6 repelling beads joined by 11 springs

Classical beads a to f move in three dimensions. Each of the springs ab, ac, ad, ae, bc, bd, be, bf, cd, ce, de has the energy r²/2, and each of the 15 pairs of beads adds −ln r, r being their distance. Springs can cross. Enclose the lowest energy E₀.

Bounds are rounded outwards (lower ones down, upper ones up), the best c down, and energies in other dimensions up. Unless stated otherwise, gaps come from the printed bounds.

For any w > 0, −ln r ≥ m(w) − wr²/2 with m = (1 + ln w)/2, and equality at w = 1/r². Giving each pair a weight w leaves Σ m(w) plus a quadratic form in the positions, with the matrix Ω = L − L(w), where L is the springs' graph Laplacian and L(w) that of the weights. So Ω ⪰ 0 proves E₀ ≥ Σ m(w).

Equal weights. The degrees are 4, 5, 4, 4, 4, 1, and det(λ − L) = λ(λ − 1)(λ − 5)³(λ − 6). Its lowest nonzero root, 1, must cover the eigenvalue 6w of L(w), so w = 0.1666 (rounded down) and E₀ ≥ −5.95.

Paths. There are 11, 4 pairs at graph distances D = 1, 2. Try w = c/D². By Cauchy–Schwarz a pair's r² is at most D times the sum of r² along a shortest path, so it loads each spring there by c/D, shared equally among such paths. The loads, divided by c, are
bf: 1 + 4/2 = 3
ab bc bd be: 1 + 1/2 = 1.5
ac ad ae cd ce de: 1
Loads up to 1 keep Ω ⪰ 0, so c ≈ 0.3333. The unrounded c gives m ≈ −0.0493, −0.7425 and E₀ ≥ −3.52. Testing Ω directly allows c = 0.4444, for −1.36.

Free weights. E is convex in the Gram matrix of the beads, so its minimum in 5 dimensions is easy to find, and its unrounded distances give the best w, here rounded down.
pairs | D | r | w | m | r in 3D
ab bc bd be | 1 | 1.208 | 0.685 | 0.3108 | 1.10–1.32
ac ad ae cd ce de | 1 | 0.976 | 1.05 | 0.5244 | 0.86–1.21
bf | 1 | 1.858 | 0.289 | −0.1207 | 1.86
af cf df ef | 2 | 2.968 | 0.113 | −0.5902 | 2.84–3.10
Ω has the diagonal 0.052, 1.971, 0.052, 0.052, 0.052, 0.259, and exact elimination finds only the positive pivots 0.05, 0.06, 0.002, 0.001, 0.001. So E₀ ≥ 1.90. Weights of 14 digits (<0.01 s) give 1.92, and with the best of 150 descents in 3D,
1.92 ≤ E₀ ≤ 2.09.

Relative to the spring energy, which the virial theorem fixes at 7.5, the gap is 107% with equal weights, 75% with paths, 46% with the best c and 2.3% with free weights. The relaxed optimum spans 4 dimensions (numerically), with Σx² = 6.95, 0.476, 0.476, 0.476 along its principal axes. The trial has Σx² = 7.06, 0.730, 0.608. Of the gap, from unrounded values, under 0.1% is the quadratic form Ω, and the tangents lose over 99.9%, led by the rows of ac (75.0%), ab (20.2%) and af (4.8%). The best energies found in 1D (4.07) and in 2D (2.49) obey the same bound.